Ground state of a quantum tree with seven Dirichlet ends

The wires are AB, AC, CD, CF, DE, EG, FH, FI, GJ, JK, AO, BO, BO, DO, EO, GO, JO of length 1. On each, the Hamiltonian is −d²/dx². At an end marked O, ψ = 0. At the vertices A to K, ψ is continuous and its outgoing slopes add up to zero. Bound the lowest level λ₁.

Bounds are rounded outwards (lower ones down, upper ones up), and the tabulated energies are rounded up. Gaps come from the printed bounds.

The total length is 17, and cutting CF, FH, FI or JK would isolate a part from O, so rearrangement onto an interval with one free end gives λ₁ ≥ π²/1156 ≥ 0.00853.

The torsion function w solves −w″ = 1. Its vertex values, named after the vertices, obey Σ(own − neighbour's)/ℓ = Σℓ/2, summed over a vertex's wires, of lengths ℓ:

6A − 2B − 2C = 3
−2A + 6B = 3
−2A + 6C − 2D − 2F = 3
−2C + 6D − 2E = 3
−2D + 6E − 2G = 3
−2C + 6F − 2H − 2I = 3
−2E + 6G − 2J = 3
−2F + 2H = 1
−2F + 2I = 1
−2G + 6J − 2K = 3
−2J + 2K = 1

So (A, B, C, D, E, F, G, H, I, J, K) = (834, 447, 1548, 910, 675, 2393, 608, 2562, 2562, 642, 811)/338.

wire | ℓ | w, with x from the first end | maximum | ∫w | ∫w²
AB | 1 | 417/169 − 109x/169 − x²/2 | 2.467 at A | 1.978 | 4.02
AC | 1 | 417/169 + 883x/338 − x²/2 | 4.580 at C | 3.607 | 13.38
CD | 1 | 774/169 − 469x/338 − x²/2 | 4.580 at C | 3.719 | 14.13
CF | 1 | 774/169 + 3x − x²/2 | 7.080 at F | 5.913 | 35.49
DE | 1 | 35/13 − 33x/169 − x²/2 | 35/13 at D | 2.428 | 5.94
EG | 1 | 675/338 + 51x/169 − x²/2 | 2.043 at x = 51/169 | 1.981 | 3.93
FH | 1 | 2393/338 + x − x²/2 | 7.580 at H | 7.413 | 54.98
FI | 1 | 2393/338 + x − x²/2 | 7.580 at I | 7.413 | 54.98
GJ | 1 | 304/169 + 203x/338 − x²/2 | 1.979 at x = 203/338 | 1.932 | 3.74
JK | 1 | 321/169 + x − x²/2 | 2.399 at K | 2.233 | 5.01
AO | 1 | 417/169 − 665x/338 − x²/2 | 2.467 at A | 1.317 | 2.24
BO | 1 | 447/338 − 139x/169 − x²/2 | 1.322 at B | 0.745 | 0.70
BO | 1 | 447/338 − 139x/169 − x²/2 | 1.322 at B | 0.745 | 0.70
DO | 1 | 35/13 − 57x/26 − x²/2 | 35/13 at D | 1.429 | 2.65
EO | 1 | 675/338 − 253x/169 − x²/2 | 1.997 at E | 1.082 | 1.50
GO | 1 | 304/169 − 439x/338 − x²/2 | 1.799 at G | 0.983 | 1.24
JO | 1 | 321/169 − 473x/338 − x²/2 | 1.899 at J | 1.033 | 1.37

For a positive function, the least value of −w″/w is a lower bound (Barta), so λ₁ ≥ 1/max w ≥ 0.1319. As a trial state, w gives λ₁ ≤ ∫w/∫w² ≈ 45.95/206.0, at most 0.2231.

A bound on λ₂ comes from the trace of the Green function. Between vertices it is the inverse R of the conductance matrix, and 338R has the lower triangle

A: 165
B: 55 131
C: 102 34 272
D: 39 13 104 169
E: 15 5 40 65 155
F: 102 34 272 104 40 610
G: 6 2 16 26 62 16 160
H: 102 34 272 104 40 610 16 948
I: 102 34 272 104 40 610 16 610 948
J: 3 1 8 13 31 8 80 8 8 209
K: 3 1 8 13 31 8 80 8 8 209 547

Setting ψ = 0 at all vertices lowers no level, and reduces Σ1/λₙ by T = Σℓ(Rᵤᵤ + Rᵤᵥ + Rᵥᵥ)/3 = (351 + 539 + 545 + 1154 + 389 + 377 + 2168 + 2168 + 449 + 965 + 165 + 131 + 131 + 169 + 155 + 160 + 209)/1014 = 10225/1014. It leaves the lowest levels π² and π². So 1/λ₁ ≤ T + 1/π², or λ₁ ≥ 0.09818, and 1/λ₂ ≤ T + 2/π² − 1/0.2231, or λ₂ ≥ 0.172. That fails to clear 0.2231.

Grounding one more vertex (ψ = 0 there) gives a lowest level of at most λ₂. The new torsion function peaks at 6.055 for A, 7.237 for B, 3 for C, 77/13 for D, 219/31 for E, 2.307 for F, 37/5 for G, 2.703 for H, 2.703 for I, 7.507 for J and 7.545 for K. With F grounded it has A = 783/610, B = 283/305, C = 434/305, D = 453/305, E = 187/122, G = 492/305, H = 1/2, I = 1/2, J = 551/305, K = 1407/610 and peaks at K, so Barta gives λ₂ ≥ 0.433.

With more digits, the energy of w is 45.952/206.00 ≈ 0.223068, and its variance is 17/206.00 − 0.223068² ≈ 0.032765. Temple's bound is 0.223068 − 0.032765/(0.433 − 0.223068), so λ₁ ≥ 0.0669, no better than Barta's 0.1319. Each further step solves −v″ = w and replaces w by v. The table gives its energy and variance, and Temple's bound both with λ₂ ≥ 0.433 and with λ₂ ≥ 0.626, which an exact count of levels proves.

step | upper | variance | lower, with 0.433 | with 0.626 | smaller gap/upper | time so far
1 | 0.22307 | 0.032765 | 0.0669 | 0.1417 | 36% | <1 ms
2 | 0.1850 | 0.00147 | 0.1790 | 0.1816 | 1.8% | 2 ms
3 | 0.182182 | 0.00011 | 0.18174 | 0.18193 | 0.14% | 4 ms
4 | 0.1819647 | 8.75×10⁻⁶ | 0.181929 | 0.181944 | 0.011% | 7 ms